Josephson array at offset charge 1/2 on the chain with third neighbours: moment bootstrap

On the infinite chain with third neighbours (short bonds join i to i + 1, and long bonds i to i + 3), each site has a phase θ and an integer charge n = −i∂/∂θ. A site has 2 short bonds and 2 long bonds. With ν = n − 1/2 and θ_ij = θ_i − θ_j,
H = ½ Σ ν_i² − (1/8) Σ_short cos θ_ij − (1/16) Σ_long cos θ_ij.
Bound the ground-state energy per site, e.

Bounds and proved ranges are rounded outwards (lower ends down, upper ends up). Gaps come from the rounded bounds.

A first lower bound is an uncertainty relation. Let C + iS = (1/8) Σ_short exp i(θ − θ_j) + (1/16) Σ_long exp i(θ − θ_j) around a site, so that C² + S² ≤ 9/64. For A = ν − i(0.8)S, A†A ≥ 0 reads ν² ≥ 0.8C − 0.64S². A site's energy is at least ½ν² − ½C ≥ 0.32C² − 0.1C − 0.045, so e ≥ −0.053. Using instead ν² ≥ 1/4 and C ≤ 3/8 gives −1/16.

Trial states give the upper bounds 0.0688 from a mean-field product with ⟨n⟩ = 0.50 and |⟨exp iθ⟩| = 0.59; 0.0648 from a product of clusters of 4 sites; 0.0632, 0.0619, 0.0613 and 0.0611 from matrix-product states of bond dimension 2, 4, 8 and 12.

The bootstrap works with the moments of a large periodic lattice's ground state, which stays a ground state when averaged over the space group, complex conjugation, the global phase and (θ, ν) → (−θ, −ν). Let 1 be a neighbour of site 0 across a short bond and 2 be a neighbour across a long bond, with a prime for another such neighbour, and average over the choices. Products are Weyl-ordered. Then
e = ½⟨ν²⟩ − (1/8)⟨cos(θ₀ − θ₁)⟩ − (1/16)⟨cos(θ₀ − θ₂)⟩.
Minimizing this under constraints that the ground state obeys gives a lower bound. For any operators O, the matrix ⟨O†O′⟩ is positive (positivity), and ⟨[H, O]⟩ = 0 (stationarity). As no O can lower the energy, the matrix G(O, O′) = ½⟨O†[H, O′] + O′†[H, O]⟩ is positive too (stability). For example,
⟨[H, ν₀ exp i(θ₀ − θ₁)]⟩ = −1/16 − (1/16)⟨cos(θ₁ − θ₁′)⟩ − (1/16)⟨cos(θ₁ − θ₂)⟩ − ⟨ν₀ν₁ cos(θ₀ − θ₁)⟩ + ⟨ν₀² cos(θ₀ − θ₁)⟩ + (1/16)⟨cos(2θ₀ − 2θ₁)⟩ + (1/16)⟨cos(2θ₀ − θ₁ − θ₁′)⟩ + (1/16)⟨cos(2θ₀ − θ₁ − θ₂)⟩ = 0
⟨[H, ν₀ exp i(θ₀ − θ₂)]⟩ = −1/32 − (1/8)⟨cos(θ₁ − θ₂)⟩ − (1/32)⟨cos(θ₂ − θ₂′)⟩ − ⟨ν₀ν₂ cos(θ₀ − θ₂)⟩ + ⟨ν₀² cos(θ₀ − θ₂)⟩ + (1/32)⟨cos(2θ₀ − 2θ₂)⟩ + (1/8)⟨cos(2θ₀ − θ₁ − θ₂)⟩ + (1/32)⟨cos(2θ₀ − θ₂ − θ₂′)⟩ = 0
G(ν, ν) = (1/8)⟨cos(θ₀ − θ₁)⟩ + (1/16)⟨cos(θ₀ − θ₂)⟩
G(exp(iθ), exp(iθ)) = 1/2
G(ν exp(iθ), ν exp(iθ)) = 1/8 + (3/2)⟨ν²⟩ + (1/8)⟨cos(θ₀ − θ₁)⟩ + (1/16)⟨cos(θ₀ − θ₂)⟩
G(exp(iθ), ν exp(iθ)) = 1/4 + ⟨ν²⟩

The first rung is positivity for the operators 1, ν₀, and ν_j and exp ±iθ_0j for the 4 neighbours j of site 0. Later rungs add stationarity and stability, which grow with the moments in use, and these groups of operators (not counting any that the first rung has):
phases (29 operators): exp iθ within five steps
far (30 operators): ν and exp iθ_ij on bonds with an end within one step
two-step (24 operators): exp iθ_ik for two-step paths ijk that contain site 0
doubles (44 operators): exp 2iθ_ij on bonds at site 0, and exp ±i(θ_ji + θ_jk) for paths ijk that contain site 0
kicks (26 operators): exp iθ_i times 1, ν_i, ν_j or exp iθ_ij on the same bonds
currents (16 operators): ν_i exp ±iθ_ij there
integers: ⟨O†N(N − 1)O′⟩ is positive for phase factors O, as N = n₀ or n₀ + n_j is a whole number
Each dual certificate is checked in interval arithmetic. Its residual is controlled by a priori bounds from ⟨ν²⟩ ≤ 0.63, which holds because e is at most the energy of n = 0.

Each row keeps the earlier constraints. Where there was a choice, the first column shows the gap that each candidate would leave, and the best was taken. Gaps to 0.0611 are relative to the best trial state's gain over the state n = 0, which is 1/8 − 0.0611 = 0.0639.
gap if added | added | moments | largest matrix | e ≥ | gap | seconds (other candidates excluded)
– | first rung | 17 | 14 | −0.0378 | 155% | 0.01
phases 155%, far 150%, two-step 137%, doubles 133%, kicks 121%, currents 121%, integers 82%, stationarity 155%, stability 155% | integers | 101 | 14 | 0.0086 | 82% | 0.03
phases 82%, far 77%, two-step 69%, doubles 61%, kicks 33%, currents 32%, stationarity 81%, stability 82% | currents | 114 | 30 | 0.0407 | 32% | 0.04
phases 26%, far 24%, two-step 17%, doubles 27%, kicks 26%, stationarity 32%, stability 31% | two-step | 376 | 54 | 0.0502 | 17% | 0.2
phases 17%, far 17%, doubles 16%, kicks 17%, stationarity 17%, stability 17% | doubles | 651 | 98 | 0.0506 | 16% | 0.5
phases 16%, far 16%, kicks 16%, stationarity 16%, stability 16% | far | 831 | 128 | 0.0510 | 16% | 0.9
phases 16%, kicks 16%, stationarity 15%, stability 15% | stationarity | 831 | 128 | 0.0515 | 15% | 1
phases 15%, kicks 15%, stability 15% | stability | 1081 | 128 | 0.0517 | 15% | 3
phases 15%, kicks 15% | phases | 1099 | 128 | 0.0517 | 15% | 3
– | kicks | 1405 | 128 | 0.0526 | 13% | 5
The last rung has 142 stationarity equations. Its gap is 113% without integers, 15% without currents, 15% without kicks, 15% without phases, 14% without two-step, 14% without doubles and still 13% without any one of far, stationarity or stability.

Some optimal moments of the first and last rungs follow. They are uncertified, and quantities at an optimum use their unrounded values. Extremizing a moment on the last rung, with the energy held below the best trial state's, proves a range for it. A dash marks a first-rung moment that isn't in e, or a range that wasn't calculated.
moment | first rung | last rung | proved range
⟨ν²⟩ | 0.058 | 0.268 | 0.255 to 0.296
⟨cos(θ₀ − θ₁)⟩ | 0.36 | 0.45 | 0.33 to 0.48
⟨cos(θ₀ − θ₂)⟩ | 0.35 | 0.40 | 0.22 to 0.47
⟨ν₀ν₁⟩ | – | −0.070 | –
⟨cos(2θ₀ − 2θ₁)⟩ | – | 0.015 | –
At the last optimum, G(exp(iθ), ν exp(iθ))² ≤ G(exp(iθ), exp(iθ)) G(ν exp(iθ), ν exp(iθ)) reads 0.518² ≤ 0.500 × 0.608. In all, 0.0526 ≤ e ≤ 0.0611.

With integers, currents, two-step, doubles and far added, at other Josephson couplings:
factor | e ≥ | trial state's e | ⟨ν²⟩
1/4 | 0.1081 | 0.1111 | 0.249 to 0.262
1/2 | 0.0902 | 0.0957 | 0.249 to 0.280
2 | −0.040 | −0.021 | 0.25 to 0.42
4 | −0.253 | −0.223 | 0.29 to 0.63